Smearing bounds for a quantum plasma of two species

Point charges Z fill space on a rigid background of charge density −3/(4πr_s³), with Coulomb forces, in Hartree units. We bound the ground-state energy per particle, ε, at r_s = 0.08, 1, 5 and 20.

Species | Fixed share | Z | Mass | Statistics
A | 0.3 | 1 | 1 | Bose
B | 0.7 | 3 | 3 | Fermi, four flavours

Bounds are rounded outwards (lower ones down, upper ones up), and each species' trial energy is rounded up. Gaps come from the printed numbers.

Following Lieb and Narnhofer, smear each charge over a radius R, with a share Q(y) of it within yR. By Newton's theorem that lowers the repulsion, and with the self-energies Z²α/R added the electrostatic energy is positive. Here α = (1 + ∫₀¹Q²/y² dy)/2. The background costs ZβR²/(2r_s³) more, with β = ∫₀¹y² dQ. The best R = r_s∛(Zα/β) bounds the potential energy by −cZ^(5/3)/r_s, where c = (3/2)∛(α²β).

(a) The density ∝ (1 + 4y)(1 − y⁵) has Q = (24/55)y³ + (72/55)y⁴ − (9/55)y⁸ − (32/55)y⁹, so Q²/y² = (576/3025)y⁴ + (3456/3025)y⁵ + (5184/3025)y⁶ − (432/3025)y⁹ − (2832/3025)y¹⁰ − (4608/3025)y¹¹ + (81/3025)y¹⁴ + (576/3025)y¹⁵ + (1024/3025)y¹⁶. Then 2α = 1 + 576/15125 + 576/3025 + 5184/21175 − 216/15125 − 2832/33275 − 384/3025 + 27/15125 + 36/3025 + 1024/51425 = 25353708/19798625, and β = 72/275 + 48/55 − 36/275 − 288/605 = 1596/3025. So ∛(α/β) = 1.067 and c ≤ 0.9005.

(b) The density ∝ (1 + 5y²)(1 − y⁴)/y² has Q = (105/184)y + (175/184)y³ − (21/184)y⁵ − (75/184)y⁷, so Q²/y² = 11025/33856 + (18375/16928)y² + (26215/33856)y⁴ − (5775/8464)y⁶ − (25809/33856)y⁸ + (1575/16928)y¹⁰ + (5625/33856)y¹². Then 2α = 1 + 11025/33856 + 6125/16928 + 5243/33856 − 825/8464 − 8603/101568 + 1575/186208 + 5625/440128 = 381578/226941, and β = 35/184 + 105/184 − 15/184 − 175/552 = 25/69. So ∛(α/β) = 1.324 and c ≤ 0.9526.

(c) The density ∝ y²(1 + y)(1 − y⁵) has Q = (33/29)y⁵ + (55/58)y⁶ − (33/58)y¹⁰ − (15/29)y¹¹, so Q²/y² = (1089/841)y⁸ + (1815/841)y⁹ + (3025/3364)y¹⁰ − (1089/841)y¹³ − (3795/1682)y¹⁴ − (825/841)y¹⁵ + (1089/3364)y¹⁸ + (495/841)y¹⁹ + (225/841)y²⁰. Then 2α = 1 + 121/841 + 363/1682 + 275/3364 − 1089/11774 − 253/1682 − 825/13456 + 1089/63916 + 99/3364 + 75/5887 = 2141183/1789648, and β = 165/203 + 165/232 − 55/116 − 165/377 = 12925/21112. So ∛(α/β) = 0.9923 and c ≤ 0.9043.

The uniform ball has α = β = 3/5 and c = 9/10, the best of these. Here ⟨Z^(5/3)⟩ = 0.3 + 0.7 × 6.24025 = 4.66818, which one radius for all would raise to ∛(⟨Z²⟩²⟨Z⟩) = ∛(6.6² × 2.4) = 4.71085. Ideal Fermi seas bound the kinetic energy by (0.7 × 0.102045)/r_s² = 0.0714315/r_s². From above, fermions take the best of a Fermi sea, a polarized one and a polarized determinant of Gaussians on a bcc lattice while bosons take a Bogoliubov state or a bcc crystal of Gaussians. The species are either mixed but independent, or apart in neutral domains, and the table has each one's energy per particle.

r_s | 0.08 | 1 | 5 | 20
ε ≥, uniform balls of one radius | −41.84 | −4.169 | −0.8451 | −0.2119
ε ≥, (a) | −41.39 | −4.133 | −0.8379 | −0.2101
ε ≥, (b) | −44.43 | −4.376 | −0.8866 | −0.2222
ε ≥, (c) | −41.61 | −4.151 | −0.8415 | −0.2109
ε ≥, uniform balls with R ∝ ∛Z | −41.36 | −4.130 | −0.8375 | −0.2099
A mixed | −1.39 (Bogoliubov) | −0.157 (Bogoliubov) | −0.0426 (crystal) | −0.0164 (crystal)
B mixed | −11.18 (sea) | −3.944 (crystal) | −0.9439 (crystal) | −0.2516 (crystal)
ε ≤, mixed | −8.24 | −2.807 | −0.6735 | −0.1810
A apart | −2.43 (Bogoliubov) | −0.293 (Bogoliubov) | −0.0668 (Bogoliubov) | −0.0280 (crystal)
B apart | −10.93 (sea) | −4.089 (crystal) | −0.9839 (crystal) | −0.2627 (crystal)
ε ≤, apart | −8.38 | −2.950 | −0.7087 | −0.1922
best gap/(0.9⟨Z^(5/3)⟩/r_s) | 63% | 28% | 15% | 8.4%